A ring of 17 squares around 1/3 of a flux quantum

A B C D ·
E ○ ○ F ·
G H ○ I ·
J K L M ·
N O · P Q

A flux f = 1/3 threads the hole ○, and the lettered unit squares are field-free, with Neumann walls. Bound the lowest eigenvalue λ₁ of the continuum magnetic Laplacian.

Bounds, including those on the difference between two levels, are rounded outwards (lower ones down, upper ones up). Gaps and that difference come from the printed bounds.

For an upper bound, let ψ have constant modulus, and let its phase change only across the strips from the hole to the outside: B, C, E, F, I and L of length 1; GH of length 2; HKO of length 3. They cross at right angles in H, and add like resistors, to Σ1/length = 41/6, so λ₁ ≤ (2π/3)²/(17×41/6) ≤ 0.0378.

From below, split ψ into its means on the squares and a remainder, which costs at least π². That gives 1/λ₁ ≤ 1/a + 1/π², where a is the lowest level of the squares' graph Laplacian, with the phase 2π/3 on KL. Less 0.0224, that matrix has these Gaussian pivots:

square | neighbours | diagonal | pivot
A | B E | 1.9776 | 1.978
B | A C | 1.9776 | 1.472
C | B D | 1.9776 | 1.298
D | C F | 1.9776 | 1.207
E | A G | 1.9776 | 1.149
F | D I | 1.9776 | 1.108
G | E H J | 2.9776 | 2.075
H | G K | 1.9776 | 1.496
I | F M | 1.9776 | 1.056
J | G K N | 2.9776 | 2.329
K | H J L O | 3.9776 | 2.549
L | K M | 1.9776 | 1.585
M | I L P | 2.9776 | 1.417
N | J O | 1.9776 | 1.378
O | K N | 1.9776 | 0.231
P | M Q | 1.9776 | 1.023
Q | P | 0.9776 | 0.00049

All 17 are positive, so a > 0.0224 and λ₁ ≥ 0.0223. On Crouzeix–Raviart triangles of diameter h:

h | edges | Liu's bound | linear Ritz | gap/Ritz | time
1 | 117 | 0.0246 | 0.0301 | 18% | 20 ms
1/2 | 438 | 0.0259 | 0.0281 | 7.8% | 40 ms
1/4 | 1692 | 0.02651 | 0.02738 | 3.2% | 70 ms
1/8 | 6648 | 0.02675 | 0.02711 | 1.3% | 0.3 s

Given Liu's bound on a higher level, Lehmann–Goerisch with quartic elements encloses two.

f | graph bound | given | λ₁ | λ₂ | strips' bound
1/12 | 0.00146 | λ₃ ≥ 0.256 | 0.001779 to 0.001780 | 0.2042 to 0.2043 | π²/4182 ≤ 0.00237
1/6 | 0.00583 | λ₃ ≥ 0.279 | 0.007060 to 0.007061 | 0.1756 to 0.1757 | 2π²/2091 ≤ 0.00945
1/4 | 0.0128 | λ₃ ≥ 0.3 | 0.01562 to 0.01563 | 0.1479 to 0.1480 | 3π²/1394 ≤ 0.0213
1/3 | 0.0223 | λ₃ ≥ 0.315 | 0.02692 to 0.02693 | 0.1224 to 0.1225 | 8π²/2091 ≤ 0.0378
5/12 | 0.0327 | λ₃ ≥ 0.324 | 0.03920 to 0.03922 | 0.1015 to 0.1016 | 25π²/4182 ≤ 0.0591
1/2 | 0.0389 | λ₃ ≥ 0.328 | 0.04600 to 0.04602 | 0.09182 to 0.09183 | 6π²/697 ≤ 0.0850

At f = 1/2 they avoid crossing by 0.0458 to 0.0459, and the lower quartic state has these probabilities, in percent and uncertified:

2.5 0.9 0.1 0.4   ·
4.6   ○   ○ 1.7   ·
7.4 8.2   ○ 4.3   ·
9.0 8.9 8.1 7.1   ·
9.8 9.7   · 8.4 8.9